A ferromagnet with one antiferromagnetic bond on a graph of eight sites and twelve bonds

For spins ½, Dᵢⱼ = 1/4 − Sᵢ·Sⱼ projects a pair on its singlet. Up to which K is the polarized state, of energy 0, a ground state?
  (a) H = D₁₂ + D₁₃ + D₂₃ + D₂₄ + D₃₄ + D₃₅ + D₄₆ + D₅₆ + D₅₇ + D₆₇ + D₇₈ − K·D₆₈
  (b) H = 4D₁₂ + 4D₁₃ + 2D₂₃ + 2D₂₄ + D₃₄ + D₃₅ + D₄₆ + D₅₆ + 4D₅₇ + 2D₆₇ + 2D₆₈ − K·D₇₈
  (c) H = D₁₂ + D₁₃ + D₂₃ + D₂₄ + D₃₅ + D₄₆ + D₅₆ + D₅₇ + D₆₇ + D₆₈ + D₇₈ − K·D₃₄
  (d) H = D₁₃ + D₂₃ + D₂₄ + D₃₄ + D₃₅ + D₄₆ + D₅₆ + D₅₇ + D₆₇ + D₆₈ + D₇₈ − K·D₁₂

Bounds are rounded outwards (lower ones down, upper ones up).

(a) By the octopus inequality of Caputo, Liggett and Richthammer, a star of positive couplings obeys Σᵢ JᵢDₖᵢ ≥ Σ JᵢJⱼDᵢⱼ/ΣJ, summed over the pairs of its ends, just as a star of conductances equals a mesh. Remove sites 1, 2, 3, 4, 5 and 7 in turn:
  D₁₂ + D₁₃ ≥ (1/2)D₂₃, making (3/2)D₂₃
  (3/2)D₂₃ + D₂₄ ≥ (3/5)D₃₄, making (8/5)D₃₄
  (8/5)D₃₄ + D₃₅ ≥ (8/13)D₄₅
  (8/13)D₄₅ + D₄₆ ≥ (8/21)D₅₆, making (29/21)D₅₆
  (29/21)D₅₆ + D₅₇ ≥ (29/50)D₆₇, making (79/50)D₆₇
  (79/50)D₆₇ + D₇₈ ≥ (79/129)D₆₈
So H ≥ (79/129 − K)D₆₈, whatever the number of flipped spins.

One flipped spin with amplitudes cᵢ has 2⟨ψ|Dᵢⱼ|ψ⟩ = (cᵢ − cⱼ)². Take the network's voltages, in reverse order: c₆ = 129, c₈ = 0,
  c₇ = (79c₆ + 50c₈)/129 = 79
  c₅ = (29c₆ + 21c₇)/50 = 108
  c₄ = (13c₆ + 8c₅)/21 = 121
  c₃ = (8c₄ + 5c₅)/13 = 116
  c₂ = (3c₃ + 2c₄)/5 = 118
  c₁ = (c₂ + c₃)/2 = 117
Then 2⟨ψ|H|ψ⟩ = 1² + 1² + 2² + 3² + 5² + 8² + 8² + 21² + 29² + 50² + 79² − 129²K = 10191 − 16641K. The threshold is exactly K = 79/129 ≈ 0.6124.

Subtracting the mean of c leaves this unchanged, and makes the squared norm 90256 − 788²/8 = 12638. At K = 1, then, the ground-state energy is at least 79/129 − 1 = −50/129 ≥ −0.3876 and at most (10191 − 16641)/(2·12638) ≤ −0.2551. Numerically (uncertified) it is −0.291.

(b) Remove sites 1, 2, 3, 4, 5 and 6 in turn:
  4D₁₂ + 4D₁₃ ≥ 2D₂₃, making 4D₂₃
  4D₂₃ + 2D₂₄ ≥ (4/3)D₃₄, making (7/3)D₃₄
  (7/3)D₃₄ + D₃₅ ≥ (7/10)D₄₅
  (7/10)D₄₅ + D₄₆ ≥ (7/17)D₅₆, making (24/17)D₅₆
  (24/17)D₅₆ + 4D₅₇ ≥ (24/23)D₆₇, making (70/23)D₆₇
  (70/23)D₆₇ + 2D₆₈ ≥ (35/29)D₇₈
So H ≥ (35/29 − K)D₇₈.

The voltages are c₇ = 116, c₈ = 0,
  c₆ = (35c₇ + 23c₈)/58 = 70
  c₅ = (6c₆ + 17c₇)/23 = 104
  c₄ = (10c₆ + 7c₅)/17 = 84
  c₃ = (7c₄ + 3c₅)/10 = 90
  c₂ = (2c₃ + c₄)/3 = 88
  c₁ = (c₂ + c₃)/2 = 89
Then 2⟨ψ|H|ψ⟩ = 4·1² + 4·1² + 2·2² + 2·4² + 6² + 14² + 14² + 34² + 4·12² + 2·46² + 2·70² − 116²K = 16240 − 13456K. The threshold is exactly K = 35/29 ≈ 1.2069.

The squared norm becomes 59993 − 641²/8 = 69063/8. At K = 2, then, the ground-state energy is at least 35/29 − 2 = −23/29 ≥ −0.7932 and at most (16240 − 26912)/(2·(69063/8)) ≤ −0.6181. Numerically it is −0.660.

(c) Remove sites 1, 2, 8, 7, 5 and 6 in turn:
  D₁₂ + D₁₃ ≥ (1/2)D₂₃, making (3/2)D₂₃
  (3/2)D₂₃ + D₂₄ ≥ (3/5)D₃₄
  D₆₈ + D₇₈ ≥ (1/2)D₆₇, making (3/2)D₆₇
  D₅₇ + (3/2)D₆₇ ≥ (3/5)D₅₆, making (8/5)D₅₆
  D₃₅ + (8/5)D₅₆ ≥ (8/13)D₃₆
  (8/13)D₃₆ + D₄₆ ≥ (8/21)D₃₄, making (103/105)D₃₄
So H ≥ (103/105 − K)D₃₄.

The voltages are c₃ = 105, c₄ = 0,
  c₆ = (13c₄ + 8c₃)/21 = 40
  c₅ = (5c₃ + 8c₆)/13 = 65
  c₇ = (2c₅ + 3c₆)/5 = 50
  c₈ = (c₆ + c₇)/2 = 45
  c₂ = (3c₃ + 2c₄)/5 = 63
  c₁ = (c₂ + c₃)/2 = 84
Then 2⟨ψ|H|ψ⟩ = 21² + 21² + 42² + 63² + 40² + 40² + 25² + 15² + 10² + 5² + 5² − 105²K = 10815 − 11025K. The threshold is exactly K = 103/105 ≈ 0.9810.

The squared norm becomes 32400 − 452²/8 = 6862. At K = 1, then, the ground-state energy is at least 103/105 − 1 = −2/105 ≥ −0.0191 and at most (10815 − 11025)/(2·6862) = −105/6862 ≤ −0.0153. Numerically it is −0.0154.

(d) Remove sites 8, 7, 5, 6, 4 and 3 in turn:
  D₆₈ + D₇₈ ≥ (1/2)D₆₇, making (3/2)D₆₇
  D₅₇ + (3/2)D₆₇ ≥ (3/5)D₅₆, making (8/5)D₅₆
  D₃₅ + (8/5)D₅₆ ≥ (8/13)D₃₆
  (8/13)D₃₆ + D₄₆ ≥ (8/21)D₃₄, making (29/21)D₃₄
  D₂₄ + (29/21)D₃₄ ≥ (29/50)D₂₃, making (79/50)D₂₃
  D₁₃ + (79/50)D₂₃ ≥ (79/129)D₁₂
So H ≥ (79/129 − K)D₁₂.

The voltages are c₁ = 129, c₂ = 0,
  c₃ = (50c₁ + 79c₂)/129 = 50
  c₄ = (21c₂ + 29c₃)/50 = 29
  c₆ = (13c₄ + 8c₃)/21 = 37
  c₅ = (5c₃ + 8c₆)/13 = 42
  c₇ = (2c₅ + 3c₆)/5 = 39
  c₈ = (c₆ + c₇)/2 = 38
Then 2⟨ψ|H|ψ⟩ = 79² + 50² + 29² + 21² + 8² + 8² + 5² + 3² + 2² + 1² + 1² − 129²K = 10191 − 16641K. The threshold is exactly K = 79/129 ≈ 0.6124.

The squared norm becomes 26080 − 364²/8 = 9518. At K = 1, then, the ground-state energy is at least 79/129 − 1 = −50/129 ≥ −0.3876 and at most (10191 − 16641)/(2·9518) = −3225/9518 ≤ −0.3388. Numerically it is −0.354.